Weighted clusters for a compass–Heisenberg-type model on the bilayer triangular lattice, K = (1, 1), J = 0.3

Spins 1/2 with Pauli matrices σ = (X, Y, Z) sit on the infinite bilayer triangular lattice. Its 2D cell has two sites (A1, A2), and A1(1,0) is A1 shifted by (1,0) cells. Each cell's seven bonds form two symmetry classes:
class 1, K₁ = 1: x-bonds A1–A1(1,0), A1–A1(0,1), A1–A1(1,−1), A2–A2(1,0), A2–A2(0,1), A2–A2(1,−1) (in a layer, making separate nets)
class 2, K₂ = 1: y-bond A1–A2 (rungs, making dimers)
H = Σ K σᵞᵢσᵞⱼ + J Σ σᵢ·σⱼ counts each bond once, with J = 0.3. Here γ is the bond's own axis. Bound the ground-state energy per site, e.

Bounds are rounded outwards (lower ones down, upper ones up). Unless stated otherwise, gaps and percentages come from the printed numbers.

Let k₁, k₂ be the means of ⟨σᵞσᵞ⟩ over each class and c₁, c₂ those of ⟨σ·σ⟩ over each class. Then e = 3k₁ + 0.5 k₂ + 0.9 c₁ + 0.15 c₂. One bond is diagonal in Bell states, with levels −1.9, −0.7, 1.3, 1.3. Term by term, e ≥ −(7/2) × 1.9 = −6.6500.

Any state bounds e from above. These repeat a unit along the given cell vectors, perhaps with commuting or disjoint gates on top, so that interval arithmetic can evaluate them on the infinite lattice.
optimized unit | repeated by | e ≤
six unentangled spins | (1,1) (1,−2) | −1.6877
six spins with 21 commuting gates exp(−iθSᶻSᶻ), one a bond, in local axes | (1,1) (1,−2) | −1.8462
one 16-site and one 8-site cluster | (3,0) (2,−4) | −1.8358
one 16-site and one 8-site cluster joined by four 4-site and two 3-site gates | (3,0) (2,−4) | −1.8749

For Anderson's cluster bound, spread one cell's total couplings, 6 for k₁, 1 for k₂, 1.8 for c₁ and 0.3 for c₂, over the matching terms in a cluster, to make an operator W. Averaged over its symmetry copies, ⟨W⟩ = 2e in the ground state, so e ≥ λ/2 for its lowest eigenvalue λ. The weights can be tuned, and other terms added with weights that cancel over equivalent places, since neither changes that average. These are six of 42 clusters tried with tuned weights, each the best trade-off of bound and simplicity in its size range, except II, picked as a weaker contrast:
I, a class-1 bond with three of its ten neighbours: A1, A1(1,0), A2, A1(0,1), A1(1,−1)
II, a class-1 triangle with three of its twelve neighbours: A1, A1(1,0), A1(0,1), A2, A2(1,0), A2(0,1)
III, A1 with six of its seven neighbours: A1, A1(−1,0), A1(0,−1), A1(−1,1), A1(0,1), A1(1,−1), A2
IV, A1 with its seven neighbours and one further site: A1, A1(−1,0), A1(0,−1), A1(−1,1), A1(1,0), A1(0,1), A1(1,−1), A2, A2(−1,0)
V, a class-1 triangle with eight of its twelve neighbours: A1, A1(1,0), A1(0,1), A1(−1,1), A2(1,0), A2, A2(0,1), A1(1,1), A1(1,−1), A1(2,0), A1(2,−1)
VI, a class-1 bond with its ten neighbours and two further sites: A1, A1(1,0), A1(0,1), A1(1,−1), A2, A2(1,0), A2(0,1), A2(1,−1), A1(−1,0), A1(2,0), A1(0,−1), A1(1,1), A1(−1,1), A1(2,−1)

The table has certified lower bounds on e, with the number of free weights in brackets. The gap is from a row's best bound to the best trial state's energy, relative to that energy's magnitude, 1.8749.
cluster | sites | bonds by class | equal weights | tuned weights | added pair terms | added four-site terms | gap | seconds
I | 5 | 5+1 | −3.0997 | −2.3762 (4) | −2.3310 (11) | −2.2647 (20) | 21% | 0.1
II | 6 | 6+3 | −2.4847 | none free | none free | none free | 33% | 0.1
III | 7 | 9+1 | −2.9694 | −2.2130 (8) | −2.1935 (28) | not run | 17% | 0.2
IV | 9 | 13+2 | −2.7461 | −2.1297 (16) | −2.0850 (59) | not run | 11% | 1
V | 11 | 17+3 | −2.4352 | −2.0804 (20) | −2.0462 (79) | not run | 9.1% | 7
VI | 14 | 24+4 | −2.4729 | −2.0448 (16) | −2.0165 (77) | not run | 7.6% | 52
On VI, tuned weights close 72% of the gap from −2.4729 and added pair terms 4.7%. The 5 sites of I beat the 6 of II by 0.22.

Number the sites of III from 1 to 7. Each row's terms share its weight evenly.
for | terms | equal weight | mean in a ground state of that W | tuned weight
k₁ | 1–2 | 2/3 | −0.445 | 1.01
k₁ | 1–3, 1–4 | 4/3 | 0.404 | 2.38
k₁ | 1–5, 1–6 | 4/3 | −0.436 | 1.12
k₁ | 2–3, 2–4 | 4/3 | −0.886 | 0.52
k₁ | 3–6, 4–5 | 4/3 | −0.953 | 0.97
k₂ | 1–7 | 1 | −0.858 | 1
c₁ | 1–2 | 0.2 | −0.681 | 0.26
c₁ | 1–3, 1–4 | 0.4 | 0.414 | 0.51
c₁ | 1–5, 1–6 | 0.4 | −0.734 | 0.49
c₁ | 2–3, 2–4 | 0.4 | −1.337 | 0.33
c₁ | 3–6, 4–5 | 0.4 | −1.758 | 0.21
c₂ | 1–7 | 0.3 | −2.623 | 0.3
Equal weights let k₁ be −0.953 on 3–6 but 0.404 on the equivalent 1–3. Tuning gives these two terms the weights 0.49 and 1.2, and both means become −0.312 in a mixture of the tuned W's lowest states. With these rounded weights, interval Cholesky factorization proves W ≥ −4.4262, so e ≥ −2.2131. The table's −2.2130 comes from a separate certificate, with the weights tuned to seven decimals.

That optimum still tells apart operators that the lattice makes equivalent. Added terms equalize the sets (a), (b) and (c) in turn, each the best of up to four tried, using eight of the 20 further free weights.
set | added terms | mean just before its turn | weight
(a) | Z₁Z₂ | −0.162 | 0.131
(a) | Z₁Z₃, Z₁Z₄ | −0.139 | 0.034
(a) | Z₁Z₅, Z₁Z₆ | −0.125 | 0.204
(a) | Z₂Z₃, Z₂Z₄ | −0.158 | 0.012
(a) | Z₃Z₆, Z₄Z₅ | −0.250 | −0.381
(b) | X₂X₇ | 0.253 | 0.07
(b) | X₃X₇, X₄X₇ | 0.189 | −0.141
(b) | X₅X₇, X₆X₇ | 0.243 | 0.071
(c) | X₂X₅, X₂X₆ | 0.815 | 0.067
(c) | X₃X₄ | 0.774 | −0.103
(c) | X₅X₆ | 0.823 | 0.036
The twelve earlier weights are now 1.058, 2.245, 1.317, 0.595, 0.785, 1, 0.207, 0.489, 0.428, 0.291, 0.385, 0.3. With this rounding, W ≥ −4.3940, so e ≥ −2.1970, a gain of 0.0161. With unrounded weights, the three steps bring 76.5%, 15.8% and 7.7% of the gain. The table's −2.1935 comes from a separate certificate, with all 28 free weights tuned to seven decimals.

The best lower bound is the table's entry for VI with added pair terms, whose certificate isn't printed. So −2.0165 ≤ e ≤ −1.8749, which is 0.1872 to 0.3288 below the unentangled state's −1.6877. Diagonalizing 16 sites with periods (3,−2) (1,2) gives an uncertified −1.7169, which the upper bound rules out for the infinite lattice.
uncertified mean | optimum of cluster VI | best trial state | difference × coefficient in e
k₁ | −0.3021 | −0.2990 | 0.0093
k₂ | −0.5487 | −0.5064 | 0.0212
c₁ | −0.6347 | −0.5316 | 0.0928
c₂ | −1.7645 | −1.6424 | 0.0183
The last column adds up to 0.1416, which is cluster VI's gap.

Retuning cluster V, without added terms, at other values of J gives these bounds, beside its uncertified means:
J | e ≥ | k₁ | k₂ | c₁ | c₂
−0.3 | −1.6824 | −0.20 | −0.73 | 0.82 | −0.24
−0.1 | −1.3066 | −0.29 | −0.62 | 0.33 | 0.39
0.1 | −1.5139 | −0.32 | −0.60 | −0.56 | −2.00
0.5 | −2.6740 | −0.29 | −0.58 | −0.72 | −1.70
0.7 | −3.2773 | −0.29 | −0.58 | −0.73 | −1.67
1.1 | −4.4952 | −0.28 | −0.58 | −0.74 | −1.65
Used as a trial state at another J, the original ground state has energy e + (3c₁ + 0.5 c₂)(J − 0.3), which can't be below that row's bound. Since e ≤ −1.8749, J = 1.1 gives 3c₁ + 0.5 c₂ ≥ (−4.4952 + 1.8749)/0.8 ≥ −3.276 and J = 0.1 gives 3c₁ + 0.5 c₂ ≤ (−1.5139 + 1.8749)/(−0.2) ≤ −1.805.